Which excitation classes a density-matrix bound needs: vinylallene (C₅H₆) with its C2–C3–C5–H5 dihedral at 0°, (6e, 6o)

The model geometry is Cs, with these bond lengths in Å: C1–C2 1.33; C2–C3 1.45; C3–C4 1.31; C4–C5 1.29; C1–H1 1.08; C1–H2 1.08; C2–H3 1.08; C3–H4 1.08; C5–H5, C5–H6 1.08. Angles: C3–C4–C5 180°, C4–C3–C2 123°, C1–C2–C3 123°, H4–C3–C2 117°, H3–C2–C3 116°, H1–C1–C2 122°, H2–C1–C2 122°, H5–C5–C4 122°. Dihedrals: H5–C5–C3–C2 −90°, C4–C3–C2–C1 180°, H4–C3–C2–C1 0°, H3–C2–C3–C4 0°, H1–C1–C2–C3 0°, H2–C1–C2–C3 180°. From there the two halves turn rigidly about C3–C5, until the dihedral C2–C3–C5–H5 is 0°. H is the Coulomb Hamiltonian of 6 electrons in the 6 natural orbitals of a singlet CASSCF/6-31G solution, with 15 inner orbitals kept full. This finite model is defined by its integrals in double precision, and its lower bounds say nothing about the continuum.

Orbitals (main atomic weights):
1: σ(C2–C3, C3–C4); C3 2s 26%, C2 2p 23%, C3 2p 20%
2: σ(C2–C3, C3–C4); C3 2p 49%, C4 2p 18%, C2 2p 16%
3: π(C3–C4); C3 2p 51%, C4 2p 38%
4: π*(C3–C4); C4 2p 52%, C3 2p 38%
5: σ*(C2–C3, C3–C4); C3 2s 37%, C4 2s 23%, C3 2p 14%
6: σ*(C2–C3, C3–C4); C3 2p 44%, C2 2p 21%, C2 2s 14%

The determinant Φ with occupations |222000⟩ lies at −192.5548 hartree. E is H's lowest singlet eigenvalue, in millihartree (mEh) from there, and −E will be called the correlation energy. If operators are sorted by whether each index is filled or empty in Φ, which classes tighten the lower bound?

Energy bounds are rounded outwards (lower ones down, upper ones up). The gaps and percentages that follow come from the printed numbers.

⟨H⟩ is linear in the one- and two-electron density matrices (the moments), so its minimum under conditions that every state obeys is a lower bound, here certified in interval arithmetic. The minimizing moments are called the optimum. With annihilators a, occupations n = a†a and their total N, ⟨B†B⟩ ≥ 0 for any linear combination B of monomials aa (D), a†a† (Q) or a†a (G). For aaa (T1) or a†aa (T2), the three-electron terms cancel in ⟨B†B + BB†⟩ ≥ 0. The moments are spin-invariant, and obey the sum rules ⟨X(N − 6)⟩ = ⟨XS_z⟩ = 0 for X = 1 or a†a.

Full CI (175 singlet functions) gives a state Ψ with the leading weights |222000⟩ 0.923, |220200⟩ 0.055, |121110⟩ 0.0045, |211101⟩ 0.0032, |211110⟩ 0.0029, |112011⟩ 0.0027 and occupations 1.985, 1.982, 1.877, 0.124, 0.018, 0.014. Ψ proves E ≤ −75.9144 and is numerically exact, so a lower bound's gap to that is its own slack. DQG gives E ≥ −80.99 in 0.09 s, a gap of 5.0756 mEh, or 6.7% of the correlation energy.

Write o for an annihilator on the filled orbitals 1, 2 and 3, and v for one on the empty 4, 5 and 6. The column Φ has ⟨B†B⟩, or ⟨B†B + BB†⟩, in Φ for a monomial B on distinct spin orbitals. Moments are uncertified. Barring one class of monomials from the B of DQG gives:
class | monomials | Φ | E ≥ without it | factor on the gap
oo (D) | C(6,2) = 15 | 1 | −83.82 | ×1.56
ov (D) | 6×6 = 36 | 0 | −81.45 | ×1.09
vv (D) | C(6,2) = 15 | 0 | −83.84 | ×1.56
o†o† (Q) | C(6,2) = 15 | 0 | −83.82 | ×1.56
o†v† (Q) | 6×6 = 36 | 0 | −81.45 | ×1.09
v†v† (Q) | C(6,2) = 15 | 1 | −83.81 | ×1.56
o†o (G) | 6×6 = 36 | 0 | −94.17 | ×3.60
o†v (G) | 6×6 = 36 | 0 | −233.8 | ×31.1
v†o (G) | 6×6 = 36 | 1 | −233.7 | ×31.1
v†v (G) | 6×6 = 36 | 0 | −97.2 | ×4.19

Without vv, the optimum violates D, for example on orbitals 3 [π(C3–C4)], 4 [π*(C3–C4)] and 6 [σ*(C2–C3, C3–C4)]. Take B₁ = a₃↓a₃↑, B₂ = a₄↓a₄↑ and B₃ = a₆↓a₆↑.
rounded mean of | Ψ | optimum
B₁†B₁ = n₃↑n₃↓ | 0.933 | 0.930
B₂†B₂ = n₄↑n₄↓ | 0.056 | 0.064
B₃†B₃ = n₆↑n₆↓ | 0.004 | 0.002
B₁†B₂ = a†₃↑a†₃↓a₄↓a₄↑ | −0.228 | −0.241
B₁†B₃ = a†₃↑a†₃↓a₆↓a₆↑ | −0.005 | −0.023
B₂†B₃ = a†₄↑a†₄↓a₆↓a₆↑ | 0.002 | −0.009
For B = B₁ + 3B₂ + 3B₃, the last column gives ⟨B†B⟩ = 0.930 + 9×0.064 + 9×0.002 − 6×0.241 − 6×0.023 − 18×0.009 = −0.222, against 0.111 in Ψ.

Without o†o†, the optimum violates Q, for example on orbitals 1 [σ(C2–C3, C3–C4)], 3 [π(C3–C4)] and 4 [π*(C3–C4)]. Take B₁ = a†₄↑a†₄↓, B₂ = a†₃↑a†₃↓ and B₃ = a†₁↑a†₁↓.
rounded mean of | Ψ | optimum
B₁†B₁ = (1−n₄↑)(1−n₄↓) = 1 − n₄↑ − n₄↓ + n₄↑n₄↓ | 0.932 | 0.929
B₂†B₂ = (1−n₃↑)(1−n₃↓) = 1 − n₃↑ − n₃↓ + n₃↑n₃↓ | 0.056 | 0.065
B₃†B₃ = (1−n₁↑)(1−n₁↓) = 1 − n₁↑ − n₁↓ + n₁↑n₁↓ | 0.003 | 0.003
B₁†B₂ = a₄↓a₄↑a†₃↑a†₃↓ = a†₃↑a†₃↓a₄↓a₄↑ | −0.228 | −0.240
B₁†B₃ = a₄↓a₄↑a†₁↑a†₁↓ = a†₁↑a†₁↓a₄↓a₄↑ | −0.013 | −0.039
B₂†B₃ = a₃↓a₃↑a†₁↑a†₁↓ = a†₁↑a†₁↓a₃↓a₃↑ | 0.004 | −0.006
For B = B₁ + 3B₂ + 3B₃, the last column gives ⟨B†B⟩ = 0.929 + 9×0.065 + 9×0.003 − 6×0.240 − 6×0.039 − 18×0.006 = −0.241, against 0.089 in Ψ.

Without o†v, the optimum violates G, for example on orbitals 2 [σ(C2–C3, C3–C4)], 3 [π(C3–C4)], 4 [π*(C3–C4)] and 6 [σ*(C2–C3, C3–C4)]. Take B₁ = a†₄↓a₃↓, B₂ = a†₃↑a₄↑ and B₃ = a†₂↑a₆↑.
rounded mean of | Ψ | optimum
B₁†B₁ = n₃↓(1−n₄↓) = n₃↓ − n₃↓n₄↓ | 0.936 | 0.930
B₂†B₂ = (1−n₃↑)n₄↑ = n₄↑ − n₃↑n₄↑ | 0.060 | 0.070
B₃†B₃ = (1−n₂↑)n₆↑ = n₆↑ − n₂↑n₆↑ | 0.005 | 0.040
B₁†B₂ = a†₃↓a₄↓a†₃↑a₄↑ = a†₃↑a†₃↓a₄↓a₄↑ | −0.228 | −0.255
B₁†B₃ = a†₃↓a₄↓a†₂↑a₆↑ = −a†₂↑a†₃↓a₆↑a₄↓ | −0.033 | −0.175
B₂†B₃ = a†₄↑a₃↑a†₂↑a₆↑ = −a†₂↑a†₄↑a₆↑a₃↑ | 0.010 | −0.006
For B = B₁ + 2B₂ + 2B₃, the last column gives ⟨B†B⟩ = 0.930 + 4×0.070 + 4×0.040 − 4×0.255 − 4×0.175 − 8×0.006 = −0.398, against 0.232 in Ψ.

Now add one three-index class to DQG. An eigenvalue is the least value of a condition's mean square over B with coefficients of norm 1, here at the DQG optimum (– if above −10⁻⁵).
class | monomials | Φ | eigenvalue | E ≥ | gap closed
ooo (T1) | C(6,3) = 20 | 1 | – | −80.99 | 0%
oov (T1) | C(6,2)×6 = 90 | 0 | −0.0023 | −78.76 | 44%
ovv (T1) | 6×C(6,2) = 90 | 0 | −0.0023 | −78.95 | 40%
vvv (T1) | C(6,3) = 20 | 1 | – | −80.99 | 0%
o†oo (T2) | 6×C(6,2) = 90 | 0 | −0.00030 | −80.98 | 0.2%
o†ov (T2) | 6×6×6 = 216 | 0 | −0.0029 | −79.22 | 35%
o†vv (T2) | 6×C(6,2) = 90 | 1 | – | −80.99 | 0%
v†oo (T2) | 6×C(6,2) = 90 | 1 | – | −80.99 | 0%
v†ov (T2) | 6×6×6 = 216 | 0 | −0.0028 | −79.33 | 33%
v†vv (T2) | 6×C(6,2) = 90 | 0 | −0.00077 | −80.93 | 1.2%

Within oov, the DQG optimum violates T1, for example on orbitals 1, 2 [σ(C2–C3, C3–C4)] and 5, 6 [σ*(C2–C3, C3–C4)]. Take B₁ = a₆↑a₁↓a₁↑ and B₂ = a₅↑a₂↑a₁↓ (braces are anticommutators).
rounded mean of | Ψ | DQG
{B₁†, B₁} = n₁↑n₁↓n₆↑ + (1−n₁↑)(1−n₁↓)(1−n₆↑) = 1 − n₁↑ − n₁↓ − n₆↑ + n₁↑n₁↓ + n₁↑n₆↑ + n₁↓n₆↑ | 0.0061 | 0.0075
{B₂†, B₂} = n₁↓n₂↑n₅↑ + (1−n₁↓)(1−n₂↑)(1−n₅↑) | 0.0042 | 0.0023
{B₁†, B₂} = −[n₁↓ + (1−n₁↓)]a†₁↑a†₆↑a₅↑a₂↑ = −a†₁↑a†₆↑a₅↑a₂↑ | −0.0043 | −0.0046
In the last column the cross term's size exceeds the Cauchy–Schwarz limit √(0.0075×0.0023) = 0.0042. For B = B₁ + 2B₂, ⟨B†B + BB†⟩ = 0.0075 + 4×0.0023 − 4×0.0046 = −0.0017, against 0.0057 in Ψ. Alone, this 2×2 block gives E ≥ −80.95, closing 0.8% of the gap.

Two classes in the same B also bring their cross terms. The best six of the 21 pairs within T1 or T2:
pair | their separate shares | E ≥ | gap closed
oov with ovv | 44% and 40% | −77.817 | 63%
ooo with ovv | 0% and 40% | −77.95 | 60%
o†ov with v†vv | 35% and 1.2% | −78.00 | 59%
o†oo with v†ov | 0.2% and 33% | −78.02 | 59%
oov with vvv | 44% and 0% | −78.08 | 57%
o†vv with v†ov | 0% and 33% | −78.16 | 56%

Across oov and ovv, the DQG optimum violates T1, for example on orbitals 3 [π(C3–C4)], 4 [π*(C3–C4)] and 5, 6 [σ*(C2–C3, C3–C4)]. Take B₁ = a₅↓a₄↑a₃↑, B₂ = a₆↑a₄↑a₃↓, B₃ = a₅↑a₄↑a₃↓ and B₄ = a₄↑a₃↓a₃↑.
rounded mean of | Ψ | DQG
{B₁†, B₁} = n₃↑n₄↑n₅↓ + (1−n₃↑)(1−n₄↑)(1−n₅↓) = 1 − n₃↑ − n₄↑ − n₅↓ + n₃↑n₄↑ + n₃↑n₅↓ + n₄↑n₅↓ | 0.00259 | 0.00337
{B₂†, B₂} = n₃↓n₄↑n₆↑ + (1−n₃↓)(1−n₄↑)(1−n₆↑) | 0.00343 | 0.00202
{B₃†, B₃} = n₃↓n₄↑n₅↑ + (1−n₃↓)(1−n₄↑)(1−n₅↑) | 0.00226 | 0.00104
{B₄†, B₄} = n₃↑n₃↓n₄↑ + (1−n₃↑)(1−n₃↓)(1−n₄↑) | 0.00102 | 0.00043
{B₁†, B₂} = [n₄↑ + (1−n₄↑)]a†₃↑a†₅↓a₆↑a₃↓ = a†₃↑a†₅↓a₆↑a₃↓ | 0.00062 | 0.00096
{B₁†, B₃} = [n₄↑ + (1−n₄↑)]a†₃↑a†₅↓a₅↑a₃↓ = a†₃↑a†₅↓a₅↑a₃↓ | 0.00083 | 0.00085
{B₁†, B₄} = −[n₃↑n₄↑ − (1−n₃↑)(1−n₄↑)]a†₅↓a₃↓ = (1 − n₃↑ − n₄↑)a†₅↓a₃↓ | −0.00001 | 0.00014
{B₂†, B₃} = [n₃↓n₄↑ − (1−n₃↓)(1−n₄↑)]a†₆↑a₅↑ = −(1 − n₃↓ − n₄↑)a†₆↑a₅↑ | −0.00066 | −0.00104
{B₂†, B₄} = [n₃↓n₄↑ − (1−n₃↓)(1−n₄↑)]a†₆↑a₃↑ = −(1 − n₃↓ − n₄↑)a†₆↑a₃↑ | −0.00010 | −0.00035
{B₃†, B₄} = [n₃↓n₄↑ − (1−n₃↓)(1−n₄↑)]a†₅↑a₃↑ = −(1 − n₃↓ − n₄↑)a†₅↑a₃↑ | 0.00003 | −0.00017
For B = B₁ − 2B₂ − 2B₃ − B₄, the last column gives ⟨B†B + BB†⟩ = 0.00337 + 4×0.00202 + 4×0.00104 + 0.00043 − 4×0.00096 − 4×0.00085 − 2×0.00014 − 8×0.00104 − 4×0.00035 − 4×0.00017 = −0.00188, against 0.01503 in Ψ. Alone, this 4×4 block gains next to nothing.

Across ooo and ovv, the DQG optimum violates T1, for example on orbitals 2 [σ(C2–C3, C3–C4)], 3 [π(C3–C4)], 4 [π*(C3–C4)] and 5, 6 [σ*(C2–C3, C3–C4)]. Take B₁ = a₃↓a₃↑a₂↑, B₂ = a₆↑a₄↑a₃↓ and B₃ = a₅↑a₄↑a₃↓.
rounded mean of | Ψ | DQG
{B₁†, B₁} = n₂↑n₃↑n₃↓ + (1−n₂↑)(1−n₃↑)(1−n₃↓) = 1 − n₂↑ − n₃↑ − n₃↓ + n₂↑n₃↑ + n₂↑n₃↓ + n₃↑n₃↓ | 0.92805 | 0.92533
{B₂†, B₂} = n₃↓n₄↑n₆↑ + (1−n₃↓)(1−n₄↑)(1−n₆↑) | 0.00343 | 0.00202
{B₃†, B₃} = n₃↓n₄↑n₅↑ + (1−n₃↓)(1−n₄↑)(1−n₅↑) | 0.00226 | 0.00104
{B₁†, B₂} = [n₃↓ + (1−n₃↓)]a†₂↑a†₃↑a₆↑a₄↑ = a†₂↑a†₃↑a₆↑a₄↑ | 0.01362 | 0.01748
{B₁†, B₃} = [n₃↓ + (1−n₃↓)]a†₂↑a†₃↑a₅↑a₄↑ = a†₂↑a†₃↑a₅↑a₄↑ | 0.01920 | 0.02229
{B₂†, B₃} = [n₃↓n₄↑ − (1−n₃↓)(1−n₄↑)]a†₆↑a₅↑ = −(1 − n₃↓ − n₄↑)a†₆↑a₅↑ | −0.00066 | −0.00104
For B = B₁ − 13B₂ − 19B₃, the last column gives ⟨B†B + BB†⟩ = 0.92533 + 169×0.00202 + 361×0.00104 − 26×0.01748 − 38×0.02229 − 494×0.00104 = −0.17311, against 0.91382 in Ψ. Alone, this 3×3 block gains next to nothing.

From the best pair, classes are added according to the eigenvalue that they expose at the last optimum.
added | eigenvalue | spin-adapted operators | E ≥ | gap over −E | DQG gap closed | seconds
oov, ovv | −0.0030 | 72 | −77.817 | 2.5% | 63% | 0.1
ooo | −0.0011 | 81 | −77.008 | 1.4% | 78% | 0.1
vvv | −0.00038 | 90 | −76.816 | 1.2% | 82% | 0.2
o†ov | −0.00031 | 171 | −76.733 | 1.1% | 84% | 0.2
v†oo | −0.00030 | 207 | −76.665 | 0.99% | 85% | 0.2
v†vv | −0.00024 | 243 | −76.505 | 0.78% | 88% | 0.3
v†ov | −0.00031 | 324 | −76.259 | 0.45% | 93% | 0.7
o†vv | −0.00017 | 360 | −76.191 | 0.36% | 95% | 0.8
o†oo | −0.00012 | 396 | −76.0138 | 0.13% | 98% | 1.1

With 18% of the operators, oov and ovv bring 64% of what all of T1 and T2 bring.